Intermediate Hamiltonians for the cubic soft-core Coulomb potential

In the continuum in three dimensions, H = −½∇² + V(r) in atomic units, with V(r) = −1/(r³ + 1)^(1/3). Bound the lowest level E with ℓ = 0 and with ℓ = 1, by splitting off a solvable Coulomb Hamiltonian H₀ and projecting the rest on N functions. Errors, in brackets, are relative to the binding energy.

Bounds are rounded outwards (lower ones down, upper ones up), and the Sturmians' κ and Z in the safe direction. Errors come from the printed numbers.

Write H = H₀ + W with W > 0. By Cauchy–Schwarz, W ≥ Σ|i⟩(B⁻¹)ᵢⱼ⟨j| for any N functions, where Bᵢⱼ = ⟨i|1/W|j⟩. Bazley takes H₀'s lowest eigenstates, so the levels are bounded below by those of an N×N matrix, but capped at the first level of H₀ that is left out. Ritz's upper bound uses ⟨i|W|j⟩ in place of B⁻¹. Integrals and eigenvalues are enclosed in interval arithmetic, and errors are measured from the middle of a validated node count's interval. The tables give that matrix's lowest eigenvalue, the cap, and the resulting bounds.

For ℓ = 0, −0.30945688 < E < −0.30945687, and the next level is between −0.09839 and −0.09838. The base potential −1.05/r leaves W = 1.05/r − 1/(1 + r³)^(1/3). H₀'s levels begin −0.55125, −441/3200 and −49/800, and its first two reduced radial functions are r e^(−21r/20) and (1 − 21r/40)r e^(−21r/40). In the first, ⟨1/W⟩ ≈ 13.78595, whose inverse 0.0725376 replaces ⟨W⟩ ≈ 0.423978. For N = 2, with normalized functions, B ≈ [[13.78595, −11.46677], [−11.46677, 109.1311]] and B⁻¹ ≈ [[0.0794843, 0.00835168], [0.00835168, 0.0100408]].
N | matrix's lowest | cap | lower | Ritz | lower, next level
1 | −0.4787 | −441/3200 | −0.479 (55%) | −0.127 (59%) | −0.1379 (40%)
2 | −0.4720 | −49/800 | −0.472 (53%) | −0.238 (23%) | −0.1276 (30%)
3 | −0.4700 | −441/12800 | −0.470 (52%) | −0.245 (21%) | −0.1269 (29%)
4 | −0.4692 | −0.02205 | −0.470 (52%) | −0.248 (20%) | −0.1266 (29%)
6 | −0.4685 | −9/800 | −0.469 (52%) | −0.250 (19%) | −0.1264 (28%)

The deeper base −5.4/r, tuned for N = 6, has the levels −14.58, −3.645 and −1.62. In its lowest state, ⟨1/W⟩ ≈ 0.0551079, whose inverse 18.1462 replaces ⟨W⟩ ≈ 28.1739. For N = 2, with normalized functions, B ≈ [[0.0551079, −0.0225049], [−0.0225049, 0.243755]] and B⁻¹ ≈ [[18.8572, 1.74101], [1.74101, 4.26322]].
N | matrix's lowest | cap | lower | Ritz | lower, next level
1 | 3.566 | −3.645 | −3.65 (1080%) | 13.6 (4490%) | −3.65 (3610%)
2 | −0.0778 | −1.62 | −1.62 (423%) | 0.137 (144%) | −1.62 (1550%)
3 | −0.30830 | −0.91125 | −0.912 (195%) | −0.288 (6.9%) | −0.912 (827%)
4 | −0.31649 | −0.5832 | −0.584 (89%) | −0.3050 (1.4%) | −0.584 (494%)
6 | −0.31653 | −729/2450 | −0.3166 (2.3%) | −0.3052 (1.4%) | −0.298 (203%)
The cap sets the lower bound on E at N = 1, 2, 3 and 4.

Bound Coulomb states are not complete, but the Sturmians Sₙ, which are r e^(−κr) times Laguerre polynomials orthonormal in the weight 1/r, are. With a base −Z/r, they make H₀ + ½κ² diagonal, with entries κ(n + 1) − Z for n = 0, 1, …. Projecting W on Sₙ/r then proves E ≥ −½κ² if that diagonal plus B⁻¹ is positive, and no omitted entry is negative. Any Z ≥ 1 keeps W positive, and Z is taken about as large as the omitted entries allow. The Ritz column uses its own κ, at which −½κ² is its result. For N = 1, κ = 0.7912 and Z = 1.58 give the entries −0.7888 and 0.0024, and B⁻¹ ≈ 0.788872 lifts the first to 0.000072. For N = 2, κ = 0.7872 and Z = 2.3 give the entries −1.5128, −0.7256 and 0.0616. Then B ≈ [[0.65226951, −0.077835317], [−0.077835317, 0.68613289]], and the sum [[0.04134688, 0.1763033], [0.1763033, 0.7518436]] has determinant 3.5×10⁻⁶.
N | κ | Z | lower | Sturmian Ritz | time
1 | 0.7912 | 1.58 | −0.3130 (1.1%) | −0.278 (10%) | 0.2 s
2 | 0.7872 | 2.3 | −0.30985 (0.13%) | −0.3064 (0.99%) | 0.4 s
3 | 0.786768 | 3.1 | −0.309502 (0.015%) | −0.30907 (0.13%) | 0.4 s
4 | 0.786731 | 3.9 | −0.309473 (0.0052%) | −0.309410 (0.015%) | 0.7 s
6 | 0.7867174 | 5.5 | −0.3094622 (0.0017%) | −0.309439 (0.0058%) | 1.1 s
From below, one Sturmian beats the best result with six bound states.

For ℓ = 1, −0.11995526 < E < −0.11995525, and the next level is between −0.05400 and −0.05399. With the base −1.05/r, H₀'s levels begin −441/3200, −49/800 and −441/12800, and its first two reduced radial functions are r²e^(−21r/40) and (1 − 7r/40)r²e^(−7r/20). In the first, ⟨1/W⟩ ≈ 87.7150, whose inverse 0.0114006 replaces ⟨W⟩ ≈ 0.0201153. For N = 2, with normalized functions, B ≈ [[87.7150, −36.1691], [−36.1691, 235.883]] and B⁻¹ ≈ [[0.0121700, 0.00186609], [0.00186609, 0.00452553]].
N | matrix's lowest | cap | lower | Ritz | lower, next level
1 | −0.12641 | −49/800 | −0.1265 (5.5%) | −0.1176 (2.0%) | −0.0613 (14%)
2 | −0.12569 | −441/12800 | −0.1257 (4.8%) | −0.1184 (1.3%) | −0.0567 (5.0%)
3 | −0.12546 | −0.02205 | −0.1255 (4.6%) | −0.1186 (1.1%) | −0.0564 (4.5%)
4 | −0.12535 | −49/3200 | −0.1254 (4.5%) | −0.1186 (1.1%) | −0.0563 (4.3%)
6 | −0.12525 | −441/51200 | −0.1253 (4.5%) | −0.1187 (1.0%) | −0.0562 (4.1%)

The deeper base −3.9/r, tuned for N = 6, has the levels −1.90125, −0.845 and −0.4753125. In its lowest state, ⟨1/W⟩ ≈ 0.423714, whose inverse 2.36008 replaces ⟨W⟩ ≈ 3.09573. For N = 2, with normalized functions, B ≈ [[0.4237141, −0.1608892], [−0.1608892, 1.099117]] and B⁻¹ ≈ [[2.49898, 0.365802], [0.365802, 0.963367]].
N | matrix's lowest | cap | lower | Ritz | lower, next level
1 | 0.4588 | −0.845 | −0.845 (604%) | 1.20 (1100%) | −0.845 (1460%)
2 | −0.0793 | −0.4753125 | −0.476 (297%) | −0.056 (53%) | −0.476 (782%)
3 | −0.11844 | −0.3042 | −0.305 (154%) | −0.1168 (2.6%) | −0.305 (465%)
4 | −0.120072 | −0.21125 | −0.212 (77%) | −0.11979 (0.14%) | −0.212 (293%)
6 | −0.120081 | −0.118828 | −0.12009 (0.11%) | −0.11980 (0.13%) | −0.1189 (120%)
The cap sets the lower bound on E at N = 1, 2, 3 and 4.

With Sturmians, the entries are κ(n + 2) − Z. For N = 1, κ = 0.49048 and Z = 1.47 give the entries −0.48904 and 0.00144, and B⁻¹ ≈ 0.4890467 lifts the first to 6.7×10⁻⁶. For N = 2, κ = 0.49001 and Z = 1.96 give the entries −0.97998, −0.48997 and 0.00004. Then B ≈ [[1.0198630, −0.023778761], [−0.023778761, 1.0091983]], and the sum [[0.0010828, 0.023116], [0.023116, 0.50146]] has determinant 8.6×10⁻⁶.
N | κ | Z | lower | Sturmian Ritz | time
1 | 0.49048 | 1.47 | −0.12029 (0.28%) | −0.11936 (0.50%) | 0.2 s
2 | 0.49001 | 1.96 | −0.120055 (0.083%) | −0.11971 (0.20%) | 0.4 s
3 | 0.489886 | 2.4 | −0.119995 (0.033%) | −0.11983 (0.10%) | 0.6 s
4 | 0.489837 | 2.9 | −0.119971 (0.013%) | −0.119893 (0.052%) | 0.6 s
6 | 0.4898112 | 3.9 | −0.1199576 (0.0020%) | −0.119940 (0.013%) | 1.2 s
From below, two Sturmians beat the best result with six bound states.